A quantum dot of six unit cubes in two layers

Layer 1:
· · ·
A · ·
B · ·

Layer 2:
· C ·
D E F
· · ·

Layers are stacked along z, with x to the right and y up the page. Bound the lowest eigenvalue λ of the continuum −∇² in the union of A to F, with ψ = 0 on its surface. Is the seven-point finite-difference eigenvalue a bound here?

Bounds are rounded outwards (lower ones down, upper ones up). Gaps come from the printed bounds.

Enlarging the dot lowers λ, so the enclosing 3×3×2 box gives λ ≥ π²(1/9 + 1/9 + 1/4) ≥ 4.660. The ball of the same volume 6, with a radius just under 1.1273, lies lower too (Faber–Krahn), so λ ≥ π²/1.1273² ≥ 7.766. Along a wall-to-wall chord of length ℓ, the kinetic energy is at least π²/ℓ² per unit probability. Summed over the axis-parallel chords through a point, 1/ℓ² is 1/9 + 1/4 + 1 = 49/36 in D and E; 1/4 + 1/4 + 1 = 3/2 in A; 1/9 + 1 + 1 = 19/9 in F; 1/4 + 1 + 1 = 9/4 in B and C. So λ ≥ 49π²/36 ≥ 13.43.

A plane section, which costs at least its own lowest level (certified separately), can replace two of the chords. Each cube then pays for its section and for the chord normal to it.

normal | sections and their lower bounds | a cheapest cube | λ ≥
x | ABD 9.58; CE 12.33; F 19.73 | D: 9.58 + π²/9 | 10.67
y | ADEF 9.35; B, C 19.73 | A: 9.35 + π²/4 | 11.81
z | CDEF 8.10; AB 12.33 | D: 8.10 + π²/4 | 10.56

The inscribed 3×1×1 box DEF gives λ ≤ 19π²/9 ≤ 20.84. A better trial state mixes the normalized ground states of four boxes, each extended by zero: u₁ on DEF (3×1×1, level 20.84), u₂ on AB (1×2×1, level 22.21), u₃ on AD (1×1×2, level 22.21) and u₄ on CE (1×2×1, level 22.21). Where they overlap, (∫uᵢuⱼ, ∫∇uᵢ·∇uⱼ) is (0.214, 2.89) for u₁u₃; (0.429, 5.78) for u₁u₄; (0.360, 5.34) for u₂u₃. These are rounded to the safe side, and ψ = 10u₁ + 2u₂ + 4u₃ + 7u₄ has ∫ψ² ≥ 251.94 and ∫|∇ψ|² ≤ 4742.33, so λ ≤ 18.83.

Hersch's method gives each shared face its own number p, and adds p∫ψ² over that face to the energy on one side and −p∫ψ² on the other, which changes nothing in total. Each cube then separates into intervals with these Robin coefficients at their ends (∞ at walls), and λ is at least the lowest cube's level. The table gives each interval's two coefficients and its ground state, with rounded constants and coordinates measured within the cube, and adds up the exact levels, each rounded down.

cube | x ends: ground state | y | z | level ≥
A | (∞, ∞): sin(πx) | (2, ∞): sin(2.29(1−y)) | (∞, −0.6): sin(1.05z) | 9.86 + 5.23 + 1.10 = 16.19
B | (∞, ∞): sin(πx) | (∞, −2): sinh(1.92y) | (∞, ∞): sin(πz) | 9.86 − 3.67 + 9.86 = 16.05
C | (∞, ∞): sin(πx) | (−2, ∞): sinh(1.92(1−y)) | (∞, ∞): sin(πz) | 9.86 − 3.67 + 9.86 = 16.05
D | (∞, 0.1): sin(1.63x) | (∞, ∞): sin(πy) | (0.6, ∞): sin(1.88(1−z)) | 2.66 + 9.86 + 3.53 = 16.05
E | (−0.1, 2): sin(1.01(1−x) + 0.47) | (∞, 2): sin(2.29y) | (∞, ∞): sin(πz) | 1.01 + 5.23 + 9.86 = 16.10
F | (−2, ∞): sinh(1.92(1−x)) | (∞, ∞): sin(πy) | (∞, ∞): sin(πz) | −3.67 + 9.86 + 9.86 = 16.05

Hence λ ≥ 16.05, set by B, C, D and F, which beats the planes' 11.81. Subdividing tightens this. Each row below uses the optimal p on its grid for the lower bound, and Rayleigh–Ritz with piecewise triquadratic functions for the upper one. Graded parts grow as 1:3:5 from both ends.

parts per side | numbers p | functions | lower | upper | gap/upper | time
1 | 5 | 11 | 16.11 | 17.87 | 9.8% | 8 ms
2 equal | 92 | 207 | 16.50 | 17.62 | 6.4% | 20 ms
4 equal | 944 | 2303 | 16.97 | 17.47 | 2.9% | 0.1 s
4 graded | 944 | 2303 | 17.10 | 17.45 | 2.0% | 0.1 s
6 graded | 3420 | 8591 | 17.25 | 17.42 | 0.98% | 1.0 s

On a box, the seven-point Laplacian always underestimates λ. On this region it gives, in floating point:

spacing | inner points | eigenvalue | verdict
1/2 | 11 | 15.79 | too low
1/3 | 68 | 16.92 | too low
1/4 | 207 | 17.24 | too low
1/6 | 875 | 17.42 | inside the enclosure
1/8 | 2303 | 17.46 | too high
1/12 | 8591 | 17.46 | too high

It errs on both sides, so it is no bound of either kind.